An electron and two charges in a hard ellipse

Let r₁ and r₂ be the distances from z = −0.5 and z = 0.5 on the axis. An electron is kept to r₁ + r₂ < 1.5, with ψ = 0 on the boundary and H = −½∇² − 1/r₁ − 1/r₂, in effective atomic units. Enclose E, the lowest level that is even in y, in the continuum (y, z) plane.

Bounds are rounded outwards (lower ones down, upper ones up), as are the least and greatest ratios before they are added. Gaps come from the printed numbers.

Removing the wall and merging the charges gives E ≥ −8.

With ξ, η = (r₁ ± r₂) and ψ = f(ξ)g(η), 2r₁r₂(H − ε)ψ/ψ = α(ξ) + β(η), where
  αf = (1 − ξ²)f″ − ξf′ − (½εξ² + 2ξ)f,
  βg = (η² − 1)g″ + ηg′ + ½εη²g.
For positive f and g that vanish at the wall, min α + min β ≥ 0 proves E ≥ ε, and max α + max β ≤ 0 proves E ≤ ε, since (H − ε)ψ/ψ then has one sign (Barta). Put ξ = 1 + ½t in f and η = 1 − 2t in g, with derivatives in t from now on. When a quotient's numerator and denominator are expanded in t^j(1 − t)^(n − j), it is a weighted mean of the ratios of their coefficients.

At ε = 1.5:
  αf = −(4t + t²)f″ − (2 + t)f′ − (2.75 + 1.75t + 0.1875t²)f, and a finite α needs f″(1) = −(3/5)f′(1),
  f = (1 − t)(77 − 16t − t²) = 77 − 93t + 15t² + t³,
  α = (−25.75 + 8.25t + 25.3125t² + 4.75t³ + 0.1875t⁴)/(77 − 16t − t²),
  with ratios −25.75/77 ≈ −0.3344, −94.75/292 ≈ −0.3245, −104.4375/413 ≈ −0.2529, −22.875/258 ≈ −0.0887, 12.75/60 ≈ 0.2125.
  βg = −(t − t²)g″ − (0.5 − t)g′ + (0.75 − 3t + 3t²)g,
  g = 5 + 4t − 3t² − 2t³ + t⁴,
  β = (1.75 + t + 3.75t² − 12.5t³ + 13.75t⁴ − 9t⁵ + 3t⁶)/(5 + 4t − 3t² − 2t³ + t⁴),
  with ratios 1.75/5 ≈ 0.3500, 11.5/34 ≈ 0.3382, 35/92 ≈ 0.3804, 47.5/126 ≈ 0.3770, 35/92 ≈ 0.3804, 11.5/34 ≈ 0.3382, 1.75/5 ≈ 0.3500.
Since −0.335 + 0.338 > 0, E ≥ 1.5.

At ε = 1.66:
  αf = −(4t + t²)f″ − (2 + t)f′ − (2.83 + 1.83t + 0.2075t²)f,
  f = (1 − t)(723 − 154t − 13t² + 4t³) = 723 − 877t + 141t² + 17t³ − 4t⁴,
  α = (−292.09 + 51.73t + 33.5875t² − 19.575t³ − 4.6225t⁴ − 0.83t⁵)/(723 − 154t − 13t² + 4t³),
  with ratios −292.09/723 ≈ −0.4040, −1408.72/3461 ≈ −0.4070, −2680.3925/6601 ≈ −0.4061, −2529.3325/6271 ≈ −0.4033, −1196.54/2968 ≈ −0.4031, −231.8/560 ≈ −0.4139.
  βg = −(t − t²)g″ − (0.5 − t)g′ + (0.83 − 3.32t + 3.32t²)g,
  g = 15 + 13t − 10t² − 6t³ + 3t⁴,
  β = (5.95 + 3.99t + 3.34t² − 24.62t³ + 37.21t⁴ − 29.88t⁵ + 9.96t⁶)/(15 + 13t − 10t² − 6t³ + 3t⁴),
  with ratios 5.95/15 ≈ 0.3967, 39.69/103 ≈ 0.3853, 112.54/280 ≈ 0.4019, 147.64/384 ≈ 0.3845, 112.54/280 ≈ 0.4019, 39.69/103 ≈ 0.3853, 5.95/15 ≈ 0.3967.
Since −0.403 + 0.402 < 0, E ≤ 1.66.

Polynomials fitted to flatten α and β do better, and are checked exactly. Numerical solutions guide the fits and each ε. The ranges are taken at ε ≈ E, and gaps are relative to the rise 9.63 above the free level for charge 2.
degree | range of α | range of β | lower | upper | relative gap | seconds
2 | 0.12 | 0.042 | 1.29 | 1.89 | 0.062 | 0.1
3 | 0.10 | 0.042 | 1.40 | 1.87 | 0.049 | 0.1
4 | 0.0028 | 5.3e-4 | 1.6223 | 1.6321 | 0.0010 | 0.1
6 | 3.5e-6 | 3.0e-6 | 1.627318 | 1.627338 | 2.1e-6 | 0.09
8 | 1.6e-8 | 9.4e-9 | 1.627328139 | 1.627328217 | 8.1e-9 | 0.1
α and β approach the separation constants −0.3862 and 0.3862 (uncertified).

Scaling the wall and both foci together:
focus's z | lower | upper
0.35 | 6.9633 | 6.9634
0.45 | 2.7620 | 2.7621
0.5 | 1.6273 | 1.6274
0.7 | −0.5130 | −0.5129